29 free fermions in a floor plan of twelve rectangles

· A B C D
· E F G ·
H I J · ·
K L · · ·

The lettered columns are 2, 1, 1, 2 and 2 wide, and the rows, from the top, 2, 2, 1 and 1 high. Spinless fermions fill the lowest 29 levels λₙ of the continuum −∇² in their union, which has hard walls. Bound each level and the total energy. How evenly do they spread?

Bounds are rounded outwards (lower ones down, upper ones up). Gaps and percentages come from the printed bounds.

With area 27, the Li–Yau bound on the sum is 2π×29²/27 ≥ 195.7. Cutting the region into rectangles, and freeing each side that isn't entirely wall, lowers every level. A rectangle's levels are π² times the sum of (half-waves/length)² along x and y:

piece | size | hard on | levels/π²
ABCEFG | 4×4 | left, top | (1/8)² + (1/8)² = 1/32; (1/8)² + (3/8)² = 5/32; (3/8)² + (1/8)² = 5/32; (3/8)² + (3/8)² = 9/32; (1/8)² + (5/8)² = 13/32; (5/8)² + (1/8)² = 13/32; (3/8)² + (5/8)² = 17/32; (5/8)² + (3/8)² = 17/32; (1/8)² + (7/8)² = 25/32; (5/8)² + (5/8)² = 25/32; (7/8)² + (1/8)² = 25/32; (3/8)² + (7/8)² = 29/32; (7/8)² + (3/8)² = 29/32; (5/8)² + (7/8)² = 37/32; (7/8)² + (5/8)² = 37/32; (1/8)² + (9/8)² = 41/32; (9/8)² + (1/8)² = 41/32; (3/8)² + (9/8)² = 45/32; (9/8)² + (3/8)² = 45/32; too high: (7/8)² + (7/8)² = 49/32
D | 2×2 | right, bottom, top | (1/4)² + (1/2)² = 5/16; (3/4)² + (1/2)² = 13/16; (1/4)² + 1 = 17/16; too high: (3/4)² + 1 = 25/16
HK | 2×2 | left, bottom, top | (1/4)² + (1/2)² = 5/16; (3/4)² + (1/2)² = 13/16; (1/4)² + 1 = 17/16; too high: (3/4)² + 1 = 25/16
IL | 1×2 | bottom | 0 + (1/4)² = 1/16; 0 + (3/4)² = 9/16; 1 + (1/4)² = 17/16; too high: 0 + (5/4)² = 25/16
J | 1×1 | right, bottom | (1/2)² + (1/2)² = 1/2; too high: (1/2)² + (3/2)² = 5/2

Hard partitions raise every level:

piece | size | levels/π²
ABCEFG | 4×4 | (1/4)² + (1/4)² = 1/8; (1/4)² + (1/2)² = 5/16; (1/2)² + (1/4)² = 5/16; (1/2)² + (1/2)² = 1/2; (1/4)² + (3/4)² = 5/8; (3/4)² + (1/4)² = 5/8; (1/2)² + (3/4)² = 13/16; (3/4)² + (1/2)² = 13/16; (1/4)² + 1 = 17/16; 1 + (1/4)² = 17/16; (3/4)² + (3/4)² = 9/8; (1/2)² + 1 = 5/4; 1 + (1/2)² = 5/4; (3/4)² + 1 = 25/16; 1 + (3/4)² = 25/16; (1/4)² + (5/4)² = 13/8; (5/4)² + (1/4)² = 13/8; (1/2)² + (5/4)² = 29/16; (5/4)² + (1/2)² = 29/16; 1 + 1 = 2; too high: (3/4)² + (5/4)² = 17/8
D | 2×2 | (1/2)² + (1/2)² = 1/2; (1/2)² + 1 = 5/4; 1 + (1/2)² = 5/4; 1 + 1 = 2; too high: (1/2)² + (3/2)² = 5/2
HIKL | 3×2 | (1/3)² + (1/2)² = 13/36; (2/3)² + (1/2)² = 25/36; (1/3)² + 1 = 10/9; 1 + (1/2)² = 5/4; (2/3)² + 1 = 13/9; 1 + 1 = 2; too high: (4/3)² + (1/2)² = 73/36
J | 1×1 | 1 + 1 = 2; too high: 1 + 2² = 5

Crouzeix–Raviart levels μₙ on triangles of diameter at most h give 1/λₙ ≤ 1/μₙ + (0.1893h)² (Liu). This proves λ₃₁ ≥ 18.8, which lets the Lehmann–Goerisch method turn 30 piecewise polynomial Ritz functions into lower bounds. Level by level, there are four lower bounds and two upper ones:

n | ≥ cut | ≥ enclosing 8×6 box | ≥ Liu | ≥ Lehmann | ≤ Ritz | ≤ partitioned
1 | 0.30 | 0.42 | 1.12 | 1.1273 | 1.1274 | 1.24
2 | 0.61 | 0.89 | 2.36 | 2.3856 | 2.3857 | 3.09
3 | 1.54 | 1.25 | 2.90 | 2.9257 | 2.9258 | 3.09
4 | 1.54 | 1.66 | 3.19 | 3.2183 | 3.2185 | 3.57
5 | 2.77 | 1.71 | 3.60 | 3.6227 | 3.6228 | 4.94
6 | 3.08 | 2.48 | 4.41 | 4.4401 | 4.4402 | 4.94
7 | 3.08 | 2.62 | 5.24 | 5.2862 | 5.2863 | 6.17
8 | 4.00 | 2.74 | 5.79 | 5.8401 | 5.8402 | 6.17
9 | 4.00 | 3.08 | 6.06 | 6.1182 | 6.1184 | 6.86
10 | 4.93 | 3.56 | 6.92 | 6.9783 | 6.9784 | 8.02
11 | 5.24 | 3.85 | 7.41 | 7.4801 | 7.4802 | 8.02
12 | 5.24 | 4.12 | 8.29 | 8.3660 | 8.3661 | 10.49
13 | 5.55 | 4.54 | 8.79 | 8.8908 | 8.8909 | 10.49
14 | 7.71 | 4.93 | 9.51 | 9.6382 | 9.6384 | 10.97
15 | 7.71 | 4.95 | 10.29 | 10.4215 | 10.4217 | 11.11
16 | 7.71 | 5.00 | 10.61 | 10.7455 | 10.7457 | 12.34
17 | 8.01 | 5.77 | 10.89 | 11.0225 | 11.0227 | 12.34
18 | 8.01 | 5.82 | 11.16 | 11.3026 | 11.3028 | 12.34
19 | 8.94 | 6.32 | 11.81 | 11.9610 | 11.9612 | 12.34
20 | 8.94 | 6.64 | 11.92 | 12.0777 | 12.0780 | 12.34
21 | 10.48 | 6.85 | 12.60 | 12.7730 | 12.7734 | 14.26
22 | 10.48 | 7.00 | 12.86 | 13.0545 | 13.0548 | 15.43
23 | 10.48 | 7.47 | 13.93 | 14.1507 | 14.1510 | 15.43
24 | 11.41 | 7.83 | 14.76 | 14.9894 | 14.9900 | 16.04
25 | 11.41 | 8.01 | 15.04 | 15.2965 | 15.2974 | 16.04
26 | 12.64 | 8.24 | 15.30 | 15.5701 | 15.5720 | 17.89
27 | 12.64 | 8.24 | 15.89 | 16.1551 | 16.1565 | 17.89
28 | 13.87 | 8.65 | 16.64 | 16.9302 | 16.9319 | 19.74
29 | 13.87 | 9.32 | 16.74 | 17.0292 | 17.0335 | 19.74

Below, bracketing sums the cut and partitioned columns, and the finer Liu row and the last row sum theirs. The other rows are separate runs. Rows with a polynomial degree use Lehmann–Goerisch and Ritz, on meshes that are plain or graded towards the re-entrant corners. Liu's totals are compared with the last upper bound.

method | size | total ≥ | total ≤ | gap/upper | time
bracketing | 5 and 4 pieces | 206 | 314 | 34% | –
Liu, h = 0.56 | 548 edges | 232.5 | – | 17% | 0.2 s
Liu, h = 0.14 | 9104 edges | 276.0 | – | 1.4% | 2.6 s
degree 2 | 165 functions | no bound, as Ritz value 30 is 20.33 | 298.6 | – | 20 ms
degree 3 | 391 functions | 271.6 | 281.4 | 3.5% | 70 ms
degree 3, graded | 799 functions | 274.4 | 281.0 | 2.3% | 0.1 s
degree 5, graded | 3451 functions | 279.797 | 279.812 | 0.0054% | 0.6 s

A uniform gas would have 1.07 particles per unit area. The trial determinant has these densities, uncertified and rounded one by one:

   · 0.96 1.24 1.24 0.92
   · 1.11 1.41 1.14    ·
0.88 1.24 0.81    ·    ·
0.88 0.76    ·    ·    ·